Levels of the one-dimensional well x²e^(−x⁴), from integrals of the potential

On the whole line, H = −d²/dx² − g v(x), with v = x²e^(−x⁴). Write its levels as −κ², with κ₁ > κ₂ > …. Bound κ₁ for g = 0.6, 2, 4.6, 8, 15 and 40, using only integrals of v and its derivatives. Relative errors are in brackets.

Bounds are rounded outwards (lower ones down, upper ones up). Percentages come from the printed numbers.

The Faddeev–Zakharov trace identities say that Σκ = I₁ + m₀, Σκ³ = I₃ − 3m₂, Σκ⁵ = I₅ + 5m₄ and Σκ⁷ = I₇ − 7m₆. The I are the Korteweg–de Vries integrals below, and mₙ = −∫₀^∞ kⁿ ln|t(k)| dk/π, where t is the transmission amplitude. Since |t| ≤ 1, the mₙ are moments of a positive measure, and dropping them gives bounds that alternate in direction.

Here v′ = (2x − 4x⁵)e^(−x⁴) and v″ = (2 − 28x⁴ + 16x⁸)e^(−x⁴). Over the whole line, and enclosed in interval arithmetic,
∫v ≈ 0.61270835
∫v² ≈ 0.19054765
∫v³ ≈ 0.067197462
∫v⁴ ≈ 0.025036068
∫v′² ≈ 1.18403534
∫vv′² ≈ 0.267834369
∫v″² ≈ 21.4366104

I₁ = (1/4)∫gv ≈ 0.15317709g
I₃ = (3/16)∫g²v² ≈ 0.035727684g²
I₅ = (5/32)∫(g³v³ − g²v′²/2) ≈ 0.010499603g³ − 0.092502761g²
I₇ = (35/256)∫(g⁴v⁴ − 2g³vv′² + g²v″²/5) ≈ 0.0034228999g⁴ − 0.073235960g³ + 0.58615732g²

For g ≤ 4.6 there is exactly one level: I₁ > 0 requires one, a wall at x = 0 removes at most one, and a validated node count finds none on either side of it. So κ₁ lies above I₁ and I₅^(1/5) (if I₅ > 0), and below I₃^(1/3) and I₇^(1/7). Cauchy–Schwarz does better: m₂² ≤ m₀m₄ raises the lower bound, and m₄² ≤ m₂m₆ lowers the upper one. Errors are measured from the middle of the node count's interval.
- g = 0.6: the four integrals are about 0.0919063, 0.0128620, −0.0310331 and 0.195641. So κ₁ is above 0.091 (43%), and below 0.235 (48%) and 0.793 (400%). Cauchy–Schwarz leaves 0.094 (41%) to 0.206 (30%), and node counting gives 0.1587 < κ₁ < 0.1588.
- g = 2: the four integrals are about 0.306354, 0.142911, −0.286014 and 1.81351. So κ₁ is above 0.306 (28%), and below 0.523 (23%) and 1.089 (156%). Cauchy–Schwarz leaves 0.328 (23%) to 0.463 (8.7%), and node counting gives 0.4257 < κ₁ < 0.4258.
- g = 4.6: the four integrals are about 0.704615, 0.755998, −0.935369 and 6.80718. So κ₁ is above 0.704 (9.2%), and below 0.911 (18%) and 1.316 (70%). Cauchy–Schwarz leaves 0.754 (2.7%) to 0.816 (5.3%), and node counting gives 0.7749 < κ₁ < 0.7750.

With any number of levels, κ₁³ ≤ I₃, κ₁⁷ ≤ I₇ and κ₁² ≥ I₅/I₃. If κ₁³ has to exceed I₃/2, then κ₁⁵ + (I₃ − κ₁³)^(5/3) ≥ I₅ is stronger.
- g = 8: the four integrals are about 1.22542, 2.28657, −0.544380 and 14.0375. So κ₁ is below 1.32 (18%) and 1.46 (30%), with no lower bound as I₅ < 0. Node counting gives 1.119 < κ₁ < 1.120, and numerically κ ≈ 1.119 and 0.5526, whose cubes make up 69% of I₃.
- g = 15: the four integrals are about 2.29766, 8.03873, 14.6230 and 57.9983. So κ₁ is below 2.01 (20%) and 1.79 (7.1%), and above 1.34 (20%). As I₁ exceeds the best upper bound, there are at least two levels. Node counting gives 1.671 < κ₁ < 1.672, and numerically κ ≈ 1.671 and 1.336, whose cubes make up 88% of I₃.
- g = 40: the four integrals are about 6.12708, 57.1643, 523.970 and 5013.37. So κ₁ is below 3.86 (25%) and 3.38 (9.3%), and above 3.027 (2.1%). As I₁ exceeds the best upper bound, there are at least two levels. Node counting gives 3.0920 < κ₁ < 3.0921, and numerically κ ≈ 3.092, 3.009 and 0.09654, whose cubes make up 99% of I₃.